The ground-state spin of Mn₉Cu as a 10-site fragment of the face-centred cubic lattice

Sites 1…5, 7, 8, 9, 10 are Mn²⁺ (s = 5/2); site 6 is Cu²⁺ (s = 1/2). H = Σ J Sᵢ·Sⱼ over 17 bonds (model values, cm⁻¹):
J = 10 on 2–6, 4–6, 6–7, 6–8
J = 1 on 1–4, 2–3, 2–4, 2–5, 2–7, 3–5, 3–7, 4–7, 4–8, 5–7, 8–9, 8–10, 9–10
Without diagonalizing, which total spin from 0 to 23 has the least energy E(S)? M is the total Sᶻ.

Bounds are rounded outwards (lower ones down, upper ones up). Differences and the percentage come from the printed bounds.

Lieb–Mattis fails on the loop 2–3–5–2, with its 3 antiferromagnetic bonds. A best collinear state turns 3, 4, 5, 6, 9 down and frustrates 2–7, 3–5, 4–6, 8–10, for an energy −131.25 + 2×31.25 = −68.75 and |M| = 2. Others tie with it at |M| = 3.

S(A) sums the spins on the sites A, and a ⊗ b → c gives the sizes of two spins and of their sum. In a coupled state Sᵢ acts as gᵢS(A) (projection theorem), with g = 1 at first. Joining A to B adds the energy K times the product S(A)·S(B), where K = Σ J gᵢgⱼ over the bonds between them:
  Align S(2,7,8) to 15/2: g = 1/3, inner bonds 1×6.25 = 6.25.
  Align S(3,4) to 5: g = 1/2.
  Align S(5,6) to 3: g = 1/6 for s = 1/2 and 5/6 for s = 5/2.
  S₉ with S₁₀, 5/2 ⊗ 5/2 → 2: product (6 − 8.75 − 8.75)/2 = −5.75, K = 1, energy −5.75; g scales by 1/2 and 1/2.
  S(3,4) with S(9,10), 5 ⊗ 2 → 7: product (56 − 30 − 6)/2 = 10, K = 0, energy 0; g scales by (30 + 10)/56 = 5/7 and 2/7.
  S(2,7,8) with S(5,6), 15/2 ⊗ 3 → 9/2: product (24.75 − 63.75 − 12)/2 = −25.5, K = 2×1×(1/3)×(5/6) + 3×10×(1/6)×(1/3) = 20/9, energy −170/3; g scales by (63.75 − 25.5)/24.75 = 17/11 and −6/11.
  S₁ with S(2,5,6,7,8), 5/2 ⊗ 9/2 → 7: product (56 − 8.75 − 24.75)/2 = 11.25, K = 0, energy 0; g scales by (8.75 + 11.25)/56 = 5/14 and 9/14.
  S(1,2,5,6,7,8) with S(3,4,9,10), 7 ⊗ 7 → 0: product (0 − 56 − 56)/2 = −56, K = 1×(5/14)×(5/14) + 5×1×(51/154)×(5/14) + 1×(−45/154)×(5/14) + 10×(−9/154)×(5/14) + 2×1×(1/7)×(51/154) = 1079/2156, energy −2158/77.
So min E ≤ 6.25 − 5.75 − 170/3 − 2158/77 < −84.192, with S = 0. A matrix-product state certifies E(0) ≤ −86.089. Any sector with a lower bound above that is out.

Split H − 4.5M into solvable pieces, whose minima add up to a lower bound. M′ is a piece's own M:
  S₄·S(1,6) − 4.5M′ is least at 5/2 ⊗ 3 → 7/2: −2.5 − 4.5×(7/2) = −18.25
  3 S₆·S(2,7,8) is least at 1/2 ⊗ 15/2 → 7: 3×(−4.25) = −12.75
  6 S₆·S(2,4,7,8) is least at 1/2 ⊗ 10 → 19/2: 6×(−5.5) = −33
  0.5 S(2,4,6)² is least at spin 1/2: 0.5×0.75 = 0.375; likewise S(4,6,7)²
  0.5 S(4,6,8)² is least at spin 1/2: 0.5×0.75 = 0.375
  0.5 S(8,9,10)² − 4.5M′ is least at spin 7/2: 0.5×15.75 − 4.5×(7/2) = −7.875
  0.5 S(2,3,5,7)² − 4.5M′ is least at spin 4: 0.5×20 − 4.5×4 = −8
Bonds in several pieces get their full J: 6 + 3 + 1 = 10 on 2–6, 6–8; 6 + 4×1 = 10 on 4–6 (and bonds equivalent by symmetry). The pieces' fields total 4.5 on every site. Subtract the squares' s(s+1) terms, 58. The sum is −18.25 − 12.75 − 33 + 2×0.375 + 0.375 − 7.875 − 8 − 58 = −136.75, so at M = S, E(S) ≥ −136.75 + 4.5S. That reaches −86.089 at S ≈ 11.26, and excludes S ≥ 12.

A moment bound minimizes ⟨H⟩ requiring only ⟨O†O⟩ ≥ 0 for spin polynomials O of a given degree (at degree 3, scalars and vectors on connected sites), and that S² acts as S(S+1) in the moments used. Optimality adds two facts about a sector's lowest state: ⟨[H, Sᵢ·Sⱼ×Sₖ]⟩ = 0, and ⟨[O, [H, O]]⟩ ≥ 0 for O = Σ c Sᵢ·Sⱼ. Certified bounds on E(S) (costs are for S = 0), with a dash where one wasn't run:
S | multiplets | degree 1 (24 moments, <0.1 s) ≥ | degree 2 (366, 0.2 s) ≥ | + optimality (366, 0.5 s) ≥ | + degree 3 (1275, 3 s) ≥ | trial ≤
0 | 26,775 | −120.500 | −86.460 | −86.311 | −86.137 | −86.089
1 | 77,679 | −120.554 | −86.155 | −85.993 | −85.790 | −85.721
2 | 121,050 | −120.016 | −85.489 | – | – | –
3 | 153,146 | −118.965 | −84.432 | – | – | –
4 | 171,900 | −117.519 | −82.972 | – | – | –
5 | 177,100 | −115.711 | −81.090 | – | – | –
6 | 170,205 | −113.541 | −78.782 | – | – | –
7 | 153,909 | −111.010 | −76.048 | – | – | –
8 | 131,565 | −108.117 | −72.889 | – | – | –
9 | 106,581 | −104.862 | −69.304 | – | – | –
10 | 81,900 | −101.246 | −65.285 | – | – | –
11 | 59,676 | −97.268 | −60.817 | – | – | –
The spins not listed are already excluded.

Degree 1 removes none; degree 2 removes S = 2 to 11; optimality removes S = 1. E(0) is enclosed to 0.048 cm⁻¹ (0.056% of 86.089). So the ground state has S = 0, and not the collinear 2 or 3. The lowest level of another spin lies between −85.79 + 86.089 = 0.299 and −85.721 + 86.137 = 0.416 cm⁻¹ higher.

Uncertified, symmetrized ⟨Sᵢ·Sⱼ⟩ at S = 0 in the last relaxation (trial state in brackets), for one bond of each symmetry class: −8.03 (−8.03) on 1–4, −6.91 (−7.18) on 2–3, −5.65 (−5.65) on 2–4, −1.38 (−1.38) on 2–6, 6.25 (6.25) on 2–7, 5.19 (6.25) on 3–5, 0.85 (0.85) on 4–6, −5.80 (−5.82) on 4–8, −1.36 (−1.36) on 6–8, −3.40 (−3.11) on 8–9, −5.24 (−5.75) on 9–10.